Free energy of a mixed-spin Heisenberg cluster of five sites

Quantum spins a, b, c of size 3/2 and d, e of size 1 have H = ΣJ S·S′ = 2 (a·b + d·e) + a·d + a·e + b·d + b·e + c·d + c·e. With ħ and Boltzmann's constant 1, bound F = −T ln Z at T = 3.

Bounds are rounded outwards (lower ones down, upper ones up), and the gaps between them come from the printed numbers.

There are 4³ × 3² = 576 states. With X = S(S + 1) = 15/4 and 2, the means mₙ of Hⁿ over them are m₁ = 0, m₂ = ΣJ²XX′/3 = (4×(15/4)² + 6×2×(15/4) + 4×2²)/3 = 469/12 and, with five triangles, abd, abe, ade, bde and cde, m₃ = (2/3)ΣΠ(JX) − ΣJ³XX′/6 = (2/3)(2×225/4 + 3×30) − (379/2)/6 = 1241/12. Exact integer traces give the next ones as 197843/48, 336485/12, 41209843/64, 1276384151/192.

Adding angular momenta, 2 a·b ≥ −15/2, d·(a + b + c) ≥ −11/2, e·(a + b + c) ≥ −11/2 and 2 d·e ≥ −4, so H ≥ −45/2. Parallel spins give the ceiling 31/2.

Z/576 is the mean over the spectrum of φ(x) = exp(−(1/3)x), whose derivatives alternate in sign. A Gauss, Radau or Lobatto rule replaces the spectrum by a few weighted nodes with the same first K moments. It fixes none, one or both of those two ends as nodes, and the others are the roots of an orthogonal polynomial. By Hermite's remainder it overestimates Z if it has a node at −45/2, and otherwise underestimates it.
K = 2: Radau gives (469/6544) φ(−45/2) + 0.9283 φ(469/270) ≈ 129.6 + 0.5, so F ≥ −33.674.
   Radau gives 0.8601 φ(−469/186) + (469/3352) φ(31/2) ≈ 1.993 + 0.001, so F ≤ −21.138.
K = 3: Lobatto gives 0.024993 φ(−45/2) + 0.8704 φ(−1.217) + 0.1046 φ(31/2) ≈ 45.19 + 1.31 + 0.0006, so F ≥ −30.587.
   Gauss, from the roots of 5628x² − 14892x − 219961, gives 0.60352 φ(−5.0671) + 0.3965 φ(7.713) ≈ 3.268 + 0.030, so F ≤ −22.648.
K = 4: Radau, from the roots of x² − 5.1825x − 34.677, gives 0.007491 φ(−45/2) + 0.6830 φ(−3.842) + 0.3095 φ(9.025) ≈ 13.54 + 2.46 + 0.02, so F ≥ −27.390.
   Radau, from the roots of 90134x² + 279453x − 2216717, gives 0.41350 φ(−6.746) + 0.53155 φ(3.646) + 0.054945 φ(31/2) ≈ 3.918 + 0.158 + 0.0003, so F ≤ −23.283.
K = 5: Lobatto, from the roots of x² + 1.2169x − 26.887, gives 0.0022167 φ(−45/2) + 0.48624 φ(−5.829) + 0.46334 φ(4.612) + 0.048207 φ(31/2) ≈ 4.008 + 3.394 + 0.100 + 0.0003, so F ≥ −25.114.
   Gauss, from the roots of x³ − 5.642x² − 90.53x + 117.1, gives 0.2973 φ(−7.830) + 0.5694 φ(1.221) + 0.1333 φ(12.25) ≈ 4.043 + 0.379 + 0.002, so F ≤ −23.529.
K = 6: Radau, from the roots of x³ − 7.982x² − 78.41x + 198.2, gives 0.0007654 φ(−45/2) + 0.36021 φ(−7.0710) + 0.5294 φ(2.177) + 0.1096 φ(12.88) ≈ 1.384 + 3.804 + 0.256 + 0.001, so F ≥ −24.153.
   Radau, from the roots of x³ + 2.3079x² − 65.884x − 78.429, gives 0.20288 φ(−8.7889) + 0.5216 φ(−1.167) + 0.2393 φ(7.648) + 0.03624 φ(31/2) ≈ 3.7981 + 0.7696 + 0.0187 + 0.0002, so F ≤ −23.637.

Twenty traces took 0.1 s. Gaps are relative to −T ln 576 − F, which is 4.61 at the last row's midpoint, and K = 11 is skipped.
K | F ≥ | F ≤ | gap
6 | −24.153 | −23.637 | 11%
7 | −23.778 | −23.665 | 2.5%
8 | −23.704 | −23.675 | 0.63%
9 | −23.6829 | −23.6775 | 0.12%
10 | −23.6792 | −23.6780 | 0.026%
12 | −23.678243 | −23.678208 | 0.00076%
13 | −23.6782149 | −23.6782110 | 8.5×10⁻⁵%
For the lower bound at K = 6, the bond-by-bond floor −53/2 gives −24.508, and the floor −12.01 from a certified diagonalization gives −23.743.

The susceptibility has χT = tr M²e^(−H/T)/Z, with M = ΣSᶻ. The same rules bound that trace, on the spectrum weighted by M², and it is divided by the opposite bound on Z. The mean of M² over all states is ΣX/3 = 61/12, that of M²H is (2/9)ΣJXX′ = 649/36, and higher powers of H give 4437/16, 24154/9, 7722821/192, 297614029/576. With K = 12:
T | F ≥ | F ≤ | χT ≥ | χT ≤
12 | −77.776 | −77.775 | 3.839 | 3.840
6 | −40.887 | −40.886 | 3.017 | 3.018
3 | −23.679 | −23.678 | 2.091 | 2.092
3/2 | −16.34 | −16.30 | 1.34 | 1.42
3/4 | −16.77 | −13.41 | 0.01 | no useful bound